Ranking eight arrangements of LiHeH⁴⁺ at R = 1.25 bohr

Two electrons move in the continuum around fixed charges Z = 3, 2 and 1. In atomic units Ĥ is the sum of h = −∇²/2 − ΣZ/r for each electron and the Coulomb energies among the electrons and among the centres. With R = 1.25, the shapes are:
(a) He is a distance R from H and Li is 3R/2 from it, at an angle of 60° (Cs)
(b) He is a distance R from Li and H is 3R/2 from it, at an angle of 60° (Cs)
(c) Li is a distance R from H and He is 3R/2 from it, at an angle of 60° (Cs)
(d) Li is a distance R from He and H is 3R/2 from it, at an angle of 60° (Cs)
(e) H is a distance R from He and Li is 3R/2 from it, at an angle of 90° (Cs)
(f) H is a distance R from Li and He is 3R/2 from it, at an angle of 90° (Cs)
(g) He is a distance R from H and Li is 3R/2 from it, at an angle of 90° (Cs)
(h) He is a distance R from Li and H is 3R/2 from it, at an angle of 90° (Cs)
How are their lowest singlets and triplets ordered?

Bounds are rounded outwards (lower ones down, upper ones up). Widths come from the printed bounds.

Each shape's own Coulomb energy, and certified bounds on its lowest one-electron levels, are:

shape | centres' energy | lower bounds on the levels of h
(a) | 2/1.25 + 6/1.654 + 3/1.875 ≈ 6.828 | 1a′ −6.292, 2a′ −4.600, 3a′ −3.075
(b) | 6/1.25 + 2/1.654 + 3/1.875 ≈ 7.609 | 1a′ −6.729, 2a′ −4.637, 3a′ −3.254
(c) | 3/1.25 + 6/1.6536 + 2/1.875 ≈ 7.095 | 1a′ −6.549, 2a′ −4.340, 3a′ −3.322
(d) | 6/1.25 + 3/1.6536 + 2/1.875 ≈ 7.681 | 1a′ −6.790, 2a′ −4.576, 3a′ −3.328
(e) | 2/1.25 + 6/1.875 + 3/2.2535 ≈ 6.131 | 1a′ −6.036, 2a′ −4.424, 3a′ −2.852
(f) | 3/1.25 + 6/1.875 + 2/2.253 ≈ 6.488 | 1a′ −6.398, 2a′ −4.088, 3a′ −3.197
(g) | 2/1.25 + 3/1.875 + 6/2.253 ≈ 5.863 | 1a′ −5.942, 2a′ −4.265, 3a′ −2.929
(h) | 6/1.25 + 3/1.875 + 2/2.253 ≈ 7.288 | 1a′ −6.712, 2a′ −4.487, 3a′ −3.176

The electrons' repulsion is positive, so filling those levels gives a lower bound, called bare. Bazley's bound restores part of the repulsion, by the Cauchy–Schwarz inequality 1/r₁₂ ≥ (Q r₁₂ Q)⁻¹ on a set Q of orbital pairs. Correlated Gaussians give the upper bound. If that lies below Bazley's bound ρ on the next level of the same symmetry (or a later one, if several are treated together), their residual, weighted by the inverse kinetic energy, gives a third lower bound (Temple and Lehmann). The lowest singlet has no node and so is totally symmetric, while for other spins the lower bounds are taken over every symmetry and Gaussians are tried in the likeliest. The leading configurations' weights are uncertified. Energies below include the centres' own, unrounded. Each enclosure's width is divided by the difference between the table's highest and lowest upper bounds, and braces group overlapping enclosures.

singlet | lowest found | bare | Bazley | best enclosure | width
(a) | ¹A′ (1a′)² 88% | −5.756 | −4.275 | [−4.146686, −4.146570] | 0.025%
(b) | ¹A′ (1a′)² 93% | −5.849 | −4.373 | [−4.2591038, −4.2590458] | 0.013%
(c) | ¹A′ (1a′)² 94% | −6.003 | −4.479 | [−4.3366621, −4.3365972] | 0.014%
(d) | ¹A′ (1a′)² 94% | −5.900 | −4.405 | [−4.2861462, −4.2860915] | 0.012%
(e) | ¹A′ (1a′)² 86% | −5.941 | −4.429 | [−4.306281, −4.306138] | 0.031%
(f) | ¹A′ (1a′)² 95% | −6.309 | −4.769 | [−4.6019531, −4.6019031] | 0.011%
(g) | ¹A′ (1a′)² 90% | −6.022 | −4.486 | [−4.342847, −4.342718] | 0.028%
(h) | ¹A′ (1a′)² 94% | −6.137 | −4.637 | [−4.5155125, −4.5154730] | 0.0087%

So (f) < (h) < (g) < (c) < (e) < (d) < (b) < (a), with (f) the lowest of these by at least 0.0863906. Of 28 comparisons with the upper bounds, the bare bounds settle 0, Bazley's 16 and the best 28. Without the centres' energy the order is (d) < (b) < (h) < (c) < (f) < (a) < (e) < (g).

triplet | lowest found | bare | Bazley | best enclosure | width
(a) | ³A′ 1a′ 2a′ over 99% | −4.064 | −3.441 | [−3.4171680, −3.4170906] | 0.0083%
(b) | ³A′ 1a′ 2a′ over 99% | −3.757 | −2.989 | [−2.973705, −2.973584] | 0.013%
(c) | ³A′ 1a′ 2a′ 99% | −3.794 | −3.159 | [−3.141927, −3.141795] | 0.014%
(d) | ³A′ 1a′ 2a′ over 99% | −3.686 | −2.912 | [−2.897079, −2.896949] | 0.014%
(e) | ³A′ 1a′ 2a′ over 99% | −4.329 | −3.775 | [−3.7663143, −3.7662560] | 0.0063%
(f) | ³A′ 1a′ 2a′ 99% | −3.999 | −3.431 | [−3.4092219, −3.4091322] | 0.0096%
(g) | ³A′ 1a′ 2a′ over 99% | −4.345 | −3.859 | [−3.8268988, −3.8268318] | 0.0072%
(h) | ³A′ 1a′ 2a′ over 99% | −3.912 | −3.140 | [−3.1246353, −3.1245351] | 0.011%

So (g) < (e) < (a) < (f) < (c) < (h) < (b) < (d), with (g) the lowest of these by at least 0.0605175. Of 28 comparisons with the upper bounds, the bare bounds settle 5, Bazley's 27 and the best 28. Without the centres' energy the order is (b) < (d) < (h) < (a) < (c) < (e) < (f) < (g).